Ground-state bootstrap of a loop of four Josephson junctions

Superconducting islands 1, 2 and 3 and the ground, 0, are joined by the junctions 1–2 (area 0.5), 1–3, 2–0 and 3–0. A junction of the default area, 1, has capacitance C and Josephson energy 10, in units of e²/2C. A further capacitance C joins 2–3. H = 4nᵀc⁻¹n + V, where c is the capacitance matrix in units of C, nⱼ = −i ∂/∂φⱼ counts Cooper pairs, with no cut-off, and
  V = −10 cos φ₂ − 10 cos φ₃ − 10 cos(φ₁ − φ₃) − 5 cos(φ₁ − φ₂).
Bound the ground energy E₀ on both sides.

Bounds, including derived ones, are rounded outwards (lower ones down, upper ones up). Gaps and growth factors come from the printed numbers.

Here c = [1.5, −0.5, −1; −0.5, 2.5, −1; −1, −1, 3], so the charging energy is (52n₁² + 40n₁n₂ + 48n₁n₃ + 28n₂² + 32n₂n₃ + 28n₃²)/11. The ground state is invariant under (φ₁, φ₂, φ₃) → (−φ₁, −φ₂, −φ₃). For an angle θ, write i[H, θ] = 2κm with [θ, m] = i, and V′ = i[m, V]. The stationarity of m sin tθ is the recursion 2κt⟨m cos tθ m⟩ = ⟨V′ sin tθ⟩ − ½κt³⟨cos tθ⟩. For instance, at t = 1:
  θ = φ₁ − φ₃: κ = 32/11, m = 0.875n₁ + 0.125n₂ − 0.125n₃, V′ = 1.25 sin φ₂ − 1.25 sin φ₃ + 10 sin(φ₁ − φ₃) + 3.75 sin(φ₁ − φ₂)
    ⟨m cos θ m⟩ = (440 + 55⟨cos φ₁⟩ − 128⟨cos(φ₁ − φ₃)⟩ + 165⟨cos(φ₂ − φ₃)⟩ − 55⟨cos(φ₁ + φ₂ − φ₃)⟩ − 55⟨cos(φ₁ − 2φ₃)⟩ + 55⟨cos(φ₁ − φ₂ − φ₃)⟩ − 440⟨cos(2φ₁ − 2φ₃)⟩ − 165⟨cos(2φ₁ − φ₂ − φ₃)⟩)/512
  θ = φ₁ − φ₂: κ = 40/11, m = 0.8n₁ − 0.2n₂ + 0.2n₃, V′ = −2 sin φ₂ + 2 sin φ₃ + 6 sin(φ₁ − φ₃) + 5 sin(φ₁ − φ₂)
    ⟨m cos θ m⟩ = (55 + 22⟨cos φ₁⟩ − 40⟨cos(φ₁ − φ₂)⟩ + 66⟨cos(φ₂ − φ₃)⟩ − 22⟨cos(φ₁ − φ₂ + φ₃)⟩ + 22⟨cos(φ₁ − φ₂ − φ₃)⟩ − 22⟨cos(φ₁ − 2φ₂)⟩ − 66⟨cos(2φ₁ − φ₂ − φ₃)⟩ − 55⟨cos(2φ₁ − 2φ₂)⟩)/160

For a real periodic F, H is the local energy ε = (H exp F)/exp F plus a positive form in the operators ∂ⱼ − ∂ⱼF. Take
  F = cos φ₂ + cos φ₃ + 0.9 cos(φ₁ − φ₃) + 0.6 cos(φ₁ − φ₂)
  ∂₁F = −0.9 sin(φ₁ − φ₃) − 0.6 sin(φ₁ − φ₂)
  ∂₂F = −sin φ₂ + 0.6 sin(φ₁ − φ₂)
  ∂₃F = −sin φ₃ + 0.9 sin(φ₁ − φ₃)
  ε = (−1204 − 210 cos φ₁ − 2050 cos φ₂ − 2050 cos φ₃ − 2030 cos(φ₁ − φ₃) − 775 cos(φ₁ − φ₂) + 350 cos 2φ₂ + 400 cos(φ₂ + φ₃) − 724 cos(φ₂ − φ₃) + 350 cos 2φ₃ + 90 cos(φ₁ + φ₂ − φ₃) + 90 cos(φ₁ − 2φ₃) + 120 cos(φ₁ − φ₂ + φ₃) − 210 cos(φ₁ − φ₂ − φ₃) + 120 cos(φ₁ − 2φ₂) + 324 cos(2φ₁ − 2φ₃) + 324 cos(2φ₁ − φ₂ − φ₃) + 180 cos(2φ₁ − 2φ₂))/275
A sum of squares proves ε ≥ −25.4, so E₀ ≥ −25.4. With more harmonics,
  F = 1.27 cos φ₂ + 1.27 cos φ₃ + 1.05 cos(φ₁ − φ₃) + 0.52 cos(φ₁ − φ₂) − 0.11 cos(φ₂ + φ₃) + 0.26 cos(φ₂ − φ₃)
  ε = (−347764 − 53086 cos φ₁ − 361278 cos φ₂ − 361278 cos φ₃ − 392816 cos(φ₁ − φ₃) − 181920 cos(φ₁ − φ₂) + 112903 cos 2φ₂ + 80632 cos(φ₂ + φ₃) − 163352 cos(φ₂ − φ₃) + 112903 cos 2φ₃ + 26670 cos(φ₁ + φ₂ − φ₃) + 26670 cos(φ₁ − 2φ₃) + 26416 cos(φ₁ − φ₂ + φ₃) − 53086 cos(φ₁ − φ₂ − φ₃) + 26416 cos(φ₁ − 2φ₂) − 30734 cos(2φ₂ + φ₃) + 19812 cos(2φ₂ − φ₃) − 30734 cos(φ₂ + 2φ₃) + 19812 cos(φ₂ − 2φ₃) + 88200 cos(2φ₁ − 2φ₃) + 65520 cos(2φ₁ − φ₂ − φ₃) + 27040 cos(2φ₁ − 2φ₂) + 10920 cos(φ₁ + φ₂ − 2φ₃) + 10816 cos(φ₁ − 2φ₂ + φ₃) + 2662 cos(2φ₂ + 2φ₃) + 4056 cos(2φ₂ − 2φ₃))/55000
Now ε ≥ −24.41, so E₀ ≥ −24.41.

At level L, an operator O combines products of up to L of V's exponentials, and of up to L − 1 with one nⱼ. Every state has ⟨O†O⟩ ≥ 0, and the ground state is stationary and has ⟨O†[H, O]⟩ ≥ 0 too. The least and greatest ⟨H⟩ that they allow bound E₀, by exactly checked semidefinite duals. The gap is from the lower bound to the best trial energy, relative to the zero-point energy, E₀ − min V ≈ 11.4.

L | operators | lower, from ⟨O†O⟩ alone | lower | upper | gap | seconds
1 | 12 | −24.50 | −24.36 | none | 0.068 | 0.06
2 | 62 | −23.620 | −23.5943 | −20.22 | 7.4×10⁻⁴ | 5

Trial states give E₀ ≤ −20.70 (a product state) and E₀ ≤ −23.5859 (all |nⱼ| ≤ 9). With constraints left out at level 2:

restriction | lower | distance from the best trial energy grows by
⟨O†[H, O]⟩ ≥ 0 only at level 1, stationarity kept | −23.619 | ×3.9
no new operator uses φ₁ − φ₃ | −23.618 | ×3.8
no new operator uses φ₁ − φ₂ | −23.604 | ×2.2
no new operator uses φ₂ | −23.615 | ×3.5
no new operator uses φ₃ | −23.615 | ×3.5

The constraints bound other means too. The last two columns are uncertified.

mean of | certified at level 2, with ⟨H⟩ ≤ the trial energy | an optimum of ⟨O†O⟩ ≥ 0 at level 1 | product state
cos(φ₁ − φ₂) | [0.7722, 0.7747] | 0.78 | 0.67
cos(φ₁ − φ₃) | [0.8285, 0.8304] | 0.83 | 0.68
cos φ₂ | [0.8411, 0.8426] | 0.84 | 0.85
cos φ₃ | [0.8411, 0.8426] | 0.84 | 0.87
n₁² | [0.7485, 0.7569] | 0.63 | 0.51
n₁n₂ | [−0.2473, −0.2410] | −0.23 | 0 within 10⁻⁴
n₃² | [1.220, 1.233] | 1.01 | 0.87

O = sin φ₂ − sin φ₃ + 0.5 sin(φ₁ − φ₃) − 0.5 sin(φ₁ − φ₂) has zero mean, ⟨O[H, O]⟩ ≤ 3.65 and ⟨O²⟩ ≥ 0.621, so E₁ − E₀ ≤ 5.878 (diagonalization gives 5.444). With a flux phase of π on junction 1–3 instead, level 2 and a trial state put E₀ in [−17.357, −17.326], higher by at least 6.22. The harmonic approximation min V + ½Σω, with min V ≈ −35 and ω ≈ 6.03, 8.94, 8.94, gives −23.045, which is provably too high.